A moment bootstrap for the spinless t–V model on the ruby lattice at n = 1/2

Spinless fermions move on an infinite two-dimensional lattice with sites A, B, C, D, E and F in each cell. Each cell's bonds, with the far end's cell offset in brackets, are of two types:
  α: A–B, A–F, B–C, C–D, D–E, E–F
  β: A–C(1,0), F–D(1,0), A–E(0,1), B–D(0,1), E–C(1,−1), F–B(1,−1)
Each site has four bonds.

  H = Σ_bonds [−t T_ij + V q_i q_j],

with T_ij = c†_i c_j + h.c. and q_i = n_i − ½. Here t = 1 and V = 0.5. There are n = 1/2 fermions per site, or 3 per cell, and e is the ground-state energy per site. Which families of operators raise the lower bound on e most?

Bounds on e are rounded outwards (lower ones down, upper ones up), and a tiny safety margin can shift even round values. Gaps and percentages come from the rounded bounds.

For any operators O_a, the matrix ⟨O_a† O_b⟩ is positive semidefinite. The expectation values (moments) of a ground state averaged over the symmetries of H obey this. So the least energy of all symmetric moments that do, and that have the given density, is a lower bound, which a sum of squares certifies. Sites are named by position, so B10 is site B of cell (1,0). The equation of motion
  [c(A00), H] = −[c(B00) + c(F00) + c(E01) + c(C10)] + 0.5 [q(B00) + q(F00) + q(E01) + q(C10)] c(A00)
suggests which O to try.

Positive density matrices on single bonds, kept throughout, give e ≥ −2.2501. At that optimum the amplitudes g = ⟨c†_i c_j⟩ around a site have Σg² = 4 × 0.500² ≈ 1.000, above Pauli's limit ⟨n⟩(1 − ⟨n⟩) = 0.500 × 0.500 ≈ 0.250. Operators are taken from windows: those of radius 0 to 3, counted in bonds, around the sites A00 B00 D01 E01 C10 hold 5, 12, 24 and 41 sites. Taking as O every c_i and c†_i in the largest window gives −1.0906. With windows of radius 0, 1, 2 and 3 this bound is −1.2501, −1.1404, −1.1024 and −1.0906.

Upper bounds come from trial states. Uncorrelated sites, filled at random, have energy 0. A Hartree–Fock state (densities that differ by up to 0.07 on equivalent sites) gives e ≤ −0.8694. Separate strips holding 11/12 of the bonds, in matrix-product states of bond dimension 50, give e ≤ −0.8375. A gap is the distance from a lower bound to −0.8694, relative to the energy 0.8694 gained over the uncorrelated sites.

Each round now tries every remaining family and keeps the best. One-site operators fill the window of radius 3, and the others that of radius 2, which has 36 bonds. Here a pair i, j is a bond; a triple i, j, k is any three connected sites; l is two bonds from i. Adjoints are included. The 6-site ρ is the density matrix of the sites A01 F01 E02 B10 C11 D11. A ground state also has ⟨[H, O]⟩ = 0, which is tried for number-conserving O of low degree whose equation needs no new moments. Trials above a size limit were skipped. Each entry is the rise of the rounded lower bound, in percent of the distance 0.2212 from −1.0906 to the upper bound, and 0 stands for anything under 0.05.
family | new moments at first | round 1 | round 2 | round 3
{n_i, c†_i c_j} | 279 | 57.4 | 0.6 | 0.3
c_i c_j | 71 | 28.2 | 0 | 0
q_i c_j | 432 | 82.2 | kept | kept
q_i q_j | 69 | 37.7 | 0 | 0
c_i c_j c_k | 401 | 37.7 | 0 | 0
c†_i c_l | 409 | 0 | 0 | 0
q_i c_l | 1103 | 2.5 | not tried | not tried
6-site ρ | 143 | 56.3 | 0.9 | kept
⟨[H, O]⟩ = 0 | 0 | no equations | 0 | 0
Most of what {n_i, c†_i c_j} offered in round 1 is also supplied by q_i c_j. Most of what 6-site ρ offered in round 1 is also supplied by q_i c_j.

In the ladder each row adds to those above it. The last columns are some uncertified means at one optimum. Sums and limits use their unrounded values.
added | moments | largest matrix | seconds for this solve alone | lower bound | gap | T_ij on α | q_i q_j on α | T_ij on β | q_i q_j on β | Σg² | Pauli's limit
bonds only | 5 | 2 | <0.1 | −2.2501 | 159% | 1.000 | −0.250 | 1.000 | −0.250 | 1.000 | 0.250
c_i | 51 | 41 | <0.1 | −1.0906 | 25% | 0.441 | −0.250 | 0.399 | −0.250 | 0.177 | 0.250
q_i c_j | 483 | 113 | 0.7 | −0.9088 | 4.5% | 0.455 | −0.097 | 0.374 | −0.063 | 0.173 | 0.250
6-site ρ | 592 | 113 | 1 | −0.9067 | 4.3% | 0.460 | −0.095 | 0.370 | −0.059 | 0.174 | 0.250
{n_i, c†_i c_j} | 844 | 114 | 2 | −0.9060 | 4.2% | 0.460 | −0.092 | 0.370 | −0.059 | 0.174 | 0.250

From the bound −0.9060 after round 3, leaving out c_i costs 0.0970; q_i c_j costs 0.0344; 6-site ρ costs 0.0014; {n_i, c†_i c_j} costs 0.0007.

The gap 0.0366 of the best bound splits among the terms of H by the difference of their uncertified means:
term | coefficient per site | mean in the bound | in the best trial state | part of the gap
T_ij on α bonds | −1 | 0.4603 | 0.4248 | 0.036
q_i q_j on α bonds | 0.5 | −0.0924 | −0.0458 | 0.023
T_ij on β bonds | −1 | 0.3700 | 0.4013 | −0.031
q_i q_j on β bonds | 0.5 | −0.0588 | −0.0410 | 0.009

Result: −0.9060 ≤ e ≤ −0.8694, a gap of 4.2%.